⁶³Zn in the p3/2–f5/2–p1/2 shell model with a Gaussian force, spin 5/2

⁶³Zn is modelled as two protons and five neutrons outside an inert ⁵⁶Ni core, in the finite basis of the orbits 1p3/2, 0f5/2 and 1p1/2 at ε = 0, 0.8 and 1.1 MeV. They interact only through the force v exp(−r₁₂²/(0.6 b)²), for oscillator orbitals of length b, with v = −60, −60, 0 and 0 MeV in triplet-even, singlet-even, triplet-odd and singlet-odd states. Bound E, the lowest of the 1,219 levels with spin I = 5/2.

Bounds are rounded outwards (lower ones down, upper ones up). Gaps come from the printed numbers, and each set of other percentages is rounded to sum to 100%, counting any unlisted rest.

Diagonal elements of the interaction V, in MeV:
p3/2–p3/2, J = 0…3: −1.30, −0.80, −0.34, −1.03
p3/2–f5/2, J = 1…4: −1.26, −0.54, −0.33, −0.57 (T = 0) and 0, −0.12, −0.02, −0.45 (T = 1)
p3/2–p1/2, J = 1, 2: −1.35, −1.03 (T = 0) and 0, −0.69 (T = 1)
f5/2–f5/2, J = 0…5: −1.32, −0.79, −0.36, −0.51, −0.16, −0.99
f5/2–p1/2, J = 2, 3: −0.32, −0.79 (T = 0) and −0.42, −0.02 (T = 1)
p1/2–p1/2, J = 0, 1: −0.65, −0.84
Between J = 0 pairs in p3/2, f5/2, p1/2, V ≈ [−1.30, −0.56, −0.92; −0.56, −1.32, −0.40; −0.92, −0.40, −0.65].

Average over all determinants of protons (p3/2)², neutrons (p3/2)⁴ (f5/2)¹. Pair counts times means of the unrounded V, isospin 0 then 1, are 5·(−0.962) + 10·(−0.503) for p3/2–p3/2 and 1·(−0.579) + 5·(−0.200) for p3/2–f5/2. With Σε = 0.8, this centroid, taken without regard to spin, is −10.62.

H is the sum over 21 pairs of V + (ε₁ + ε₂)/6, whose lowest eigenvalues, with their (J, T), are at least −2.243 (0, 1), −1.947 (1, 0), −1.493 (1, 0) and −1.059 (2, 1). So E ≥ 21·(−2.243) ≥ −47.11. By Sasaki's bound one pair state holds at most (7 − 1)/2 = 3 pairs, so filling the multiplets gives E ≥ 9·(−2.243) + 9·(−1.947) + 3·(−1.493) ≥ −42.19.

Minimizing ⟨H⟩ over two-body density matrices that obey necessary conditions gives a lower bound. Coupled to good angular momentum, the matrix has 63 entries, with ⟨I²⟩ = 35/4 (which fixes the spin only on average) and ⟨T²⟩ ≥ 15/4. D, Q and G require ⟨O†O⟩ ≥ 0 for O = aa, a†a† and a†a, and T1 and T2 require ⟨O†O + OO†⟩ ≥ 0 for a†a†a† and a†a†a, in blocks labelled by the rank and isospin of O. Where a row's optimum clearly violates a block not yet imposed, one is named. The last row gives up isospin averaging, to fix exactly Z = 2 valence protons.
conditions | blocks, largest size | E ≥ | gap | violated eigenvalue | time
D | 10, 5 | −36.86 | 781% | G(1, 0): −2.0 | 30 ms
DQ | 20, 5 | −36.86 | 781% | G(1, 0): −2.0 | 50 ms
DG | 22, 8 | −16.90 | 111% | Q(1, 0): −0.021 | 70 ms
DQG | 32, 8 | −16.90 | 111% | T2(3/2, 1/2): −0.21 | 0.1 s
+T1 | 45, 22 | −16.61 | 101% | T2(3/2, 1/2): −0.16 | 0.2 s
+T2 | 60, 66 | −15.33 | 58% | – | 1 s
+sharp Z | 64, 130 | −14.44 | 28% | – | 14 s
From above, diagonalization (4,882 states, 0.3 s) gives −13.60. So −14.44 ≤ E ≤ −13.60 MeV, with the lower bound from the +sharp Z row, whose own certificate isn't printed. Gaps to that upper bound are shares of 2.98 MeV, the trial state's gain below the centroid.

In the trial state, the DQG certificate's squares make up its gap of 3.30 MeV (G 74%, D 25%, Q 1%). Of its 12 G blocks, these matter most. Listed, from unrounded values, are the lowest eigenvalue at the DQ optimum, the MeV lost if the block is dropped, its squares' value in the trial state, and the main transitions in its leading square.
block | eigenvalue | loss | value | transitions
(1, 0) | −1.98 | 5.2 | 0.31 | 38% p3/2→p3/2, 31% p1/2→p3/2, 15% f5/2→f5/2
(2, 0) | −1.88 | 0.68 | 0.28 | 41% f5/2→p3/2, 37% f5/2→p1/2, 13% p1/2→f5/2
(1, 1) | −0.59 | 0.55 | 1.51 | 29% f5/2→f5/2, 26% p3/2→p3/2, 24% p1/2→p3/2
(3, 0) | −1.79 | 0.31 | 0.31 | 80% f5/2→f5/2, 14% f5/2→p1/2

The orbits' occupations (uncertified), and the number of pairs in the fullest J = 0 isotriplet:
optimum | p3/2 | f5/2 | p1/2 | pairs
DQ | 2.87 | 2.55 | 1.58 | 15.00
DQG | 4.43 | 1.24 | 1.33 | 2.28
+T1 | 4.04 | 1.82 | 1.14 | 2.20
+T2 | 4.83 | 1.05 | 1.12 | 2.27
diagonalization | 4.99 | 1.14 | 0.86 | 2.19

The lowest level of each of these spins, with the same H, has these two lower bounds and upper bound:
I | DQG | +T2, proton number fixed exactly | E ≤
1/2 | −17.23 | −14.85 | −13.94
3/2 | −17.12 | −14.71 | −13.30
5/2 | −16.90 | −14.44 | −13.60
7/2 | −16.57 | −14.02 | −12.50
9/2 | −16.13 | −13.45 | −12.53
11/2 | −15.59 | −12.73 | −11.29
13/2 | −14.92 | −11.85 | −10.48
These figures can't order I = 3/2, 5/2 or 7/2 against I = 1/2. Above the I = 1/2 level, I = 9/2 lies at 0.49 to 2.32, I = 11/2 lies at 1.21 to 3.56 and I = 13/2 lies at 2.09 to 4.37 MeV.